An angle-dependent inverse-square term in two dimensions

(a) In polar coordinates in two dimensions, let K = −∇² − 4/r + V(θ)/r² with V = 2 + (1/2) cos θ (ħ²/2m = 1). Decide whether K is bounded below, and if so enclose its lowest energy E₀.
(b) As in (a), with V = 4 + 4 cos θ.
(c) As in (a), with V = 8 + 9 cos θ.

Bounds are rounded outwards (lower ones down, upper ones up). Gaps and percentages come from the rounded numbers as printed.

(a) Let Λ be the lowest level of the angular operator H = −d²/dθ² + V. The radial problem has Λ/r², so by Hardy's inequality K is bounded below if Λ > 0, and not if Λ < 0. The ground state of H has no node, so work among states even in θ. With c = cos θ ∈ [−1, 1], V = c/2 + 2.

For real W(θ), integrating ‖ψ′ + Wψ‖² by parts gives H = A†A + U, with A = d/dθ + W and U = V + W′ − W². As A†A ≥ 0, Λ ≥ inf U, and a number lies under U if the difference can be written with no negative term. With W = (bc + a) sin θ, U = b²c⁴ + 2abc³ + (a² − b² + 2b)c² + (−2ab + a + 1/2)c − a² − b + 2, and inf U is largest near a = −0.444 and b = −0.0703. For W = (−3c/40 − 9/20) sin θ,
  W′ = −3c²/20 − 9c/20 + 3/40 and W² = −9c⁴/1600 − 27c³/400 − 63c²/320 + 27c/400 + 81/400
  U = 9c⁴/1600 + 27c³/400 + 3c²/64 − 7c/400 + 749/400
  U − 187/100 = (c − 1/6)²[(c + 1)(9c/1600 + 51/800) + 7/3200] + (1/256)(c + 49/150)² + 161/640000 ≥ 0
so Λ ≥ 187/100 = 1.87.

Take ψ = 1 − 5c/12, so that ψ′ = (5/12) sin θ. Averaging over the normalized measure, ⟨cⁿ⁺²⟩/⟨cⁿ⟩ = (n + 1)/(n + 2) and odd moments vanish, so ⟨c²⟩ = 1/2. Then
  norm = ⟨25c²/144 − 5c/6 + 1⟩ = 25/288 + 1 = 313/288
  kinetic = ⟨−25c²/144 + 25/144⟩ = −25/288 + 25/144 = 25/288
  potential = ⟨25c³/288 − 5c²/72 − 7c/6 + 2⟩ = −5/144 + 2 = 283/144
and Λ ≤ (25/288 + 283/144)/(313/288) = 591/313 < 1.8882.

So K is bounded below. Its Friedrichs extension has E₀ = −16/(1 + 2√Λ)², which increases with Λ: E₀ ≥ −16/(1 + 2√(187/100))² > −1.1470 and E₀ ≤ −16/(1 + 2√(591/313))² < −1.1388.

So −1.1470 ≤ E₀ ≤ −1.1388, a gap of 0.72% of the binding energy. Numerically (uncertified) E₀ ≈ −1.13973. On the same scale the lower bound misses it by 0.64%, and the upper by 0.082%.

(b) With c = cos θ ∈ [−1, 1], V = 4c + 4.

With W = (bc + a) sin θ, U = b²c⁴ + 2abc³ + (a² − b² + 2b)c² + (−2ab + a + 4)c − a² − b + 4, and inf U is largest near a = −1.66 and b = −0.333. For W = (−13c/40 − 33/20) sin θ,
  W′ = −13c²/20 − 33c/20 + 13/40 and W² = −169c⁴/1600 − 429c³/400 − 4187c²/1600 + 429c/400 + 1089/400
  U = 169c⁴/1600 + 429c³/400 + 3147c²/1600 + 511c/400 + 641/400
  U − 53/40 = (c + 1)[(c + 2/3)²(169c/1600 + 6959/30000) + (23763/40000)(c + 434/801)²] ≥ 0
so Λ ≥ 53/40 = 1.325.

Take ψ = 1 − 2c + c², so that ψ′ = (2 − 2c) sin θ. Averaging over the normalized measure, ⟨cⁿ⁺²⟩/⟨cⁿ⟩ = (n + 1)/(n + 2) and odd moments vanish, so ⟨c²⟩ = 1/2 and ⟨c⁴⟩ = 3/8. Then
  norm = ⟨c⁴ − 4c³ + 6c² − 4c + 1⟩ = 3/8 + 3 + 1 = 35/8
  kinetic = ⟨−4c⁴ + 8c³ − 8c + 4⟩ = −3/2 + 4 = 5/2
  potential = ⟨4c⁵ − 12c⁴ + 8c³ + 8c² − 12c + 4⟩ = −9/2 + 4 + 4 = 7/2
and Λ ≤ (5/2 + 7/2)/(35/8) = 48/35 < 1.372.

So K is bounded below. Its Friedrichs extension has E₀ = −16/(1 + 2√Λ)², which increases with Λ: E₀ ≥ −16/(1 + 2√(53/40))² > −1.468 and E₀ ≤ −16/(1 + 2√(48/35))² < −1.432.

So −1.468 ≤ E₀ ≤ −1.432, a gap of 2.5% of the binding energy. Numerically (uncertified) E₀ ≈ −1.4495. On the same scale the lower bound misses it by 1.3%, and the upper by 1.2%.

(c) With c = cos θ ∈ [−1, 1], V = 9c + 8.

With W = (bc + a) sin θ, U = b²c⁴ + 2abc³ + (a² − b² + 2b)c² + (−2ab + a + 9)c − a² − b + 8, and inf U is largest near a = −2.56 and b = −0.517. For W = (−12c/25 − 63/25) sin θ,
  W′ = −24c²/25 − 63c/25 + 12/25 and W² = −144c⁴/625 − 1512c³/625 − 153c²/25 + 1512c/625 + 3969/625
  U = 144c⁴/625 + 1512c³/625 + 129c²/25 + 2538c/625 + 1331/625
  U − 519/500 = (c + 3/4)²[(c + 1)(144c/625 + 1152/625) + 3/250] + (81/1250)(c + 31/36)² ≥ 0
so Λ ≥ 519/500 = 1.038.

Take ψ = 1 − 4c + 3c², so that ψ′ = (4 − 6c) sin θ. Averaging over the normalized measure, ⟨cⁿ⁺²⟩/⟨cⁿ⟩ = (n + 1)/(n + 2) and odd moments vanish, so ⟨c²⟩ = 1/2 and ⟨c⁴⟩ = 3/8. Then
  norm = ⟨9c⁴ − 24c³ + 22c² − 8c + 1⟩ = 27/8 + 11 + 1 = 123/8
  kinetic = ⟨−36c⁴ + 48c³ + 20c² − 48c + 16⟩ = −27/2 + 10 + 16 = 25/2
  potential = ⟨81c⁵ − 144c⁴ + 6c³ + 104c² − 55c + 8⟩ = −54 + 52 + 8 = 6
and Λ ≤ (25/2 + 6)/(123/8) = 148/123 < 1.204.

So K is bounded below. Its Friedrichs extension has E₀ = −16/(1 + 2√Λ)², which increases with Λ: E₀ ≥ −16/(1 + 2√(519/500))² > −1.734 and E₀ ≤ −16/(1 + 2√(148/123))² < −1.568.

So −1.734 ≤ E₀ ≤ −1.568, a gap of 9.7% of the binding energy. Numerically (uncertified) E₀ ≈ −1.7132. On the same scale the lower bound misses it by 1.2%, and the upper by 8.5%.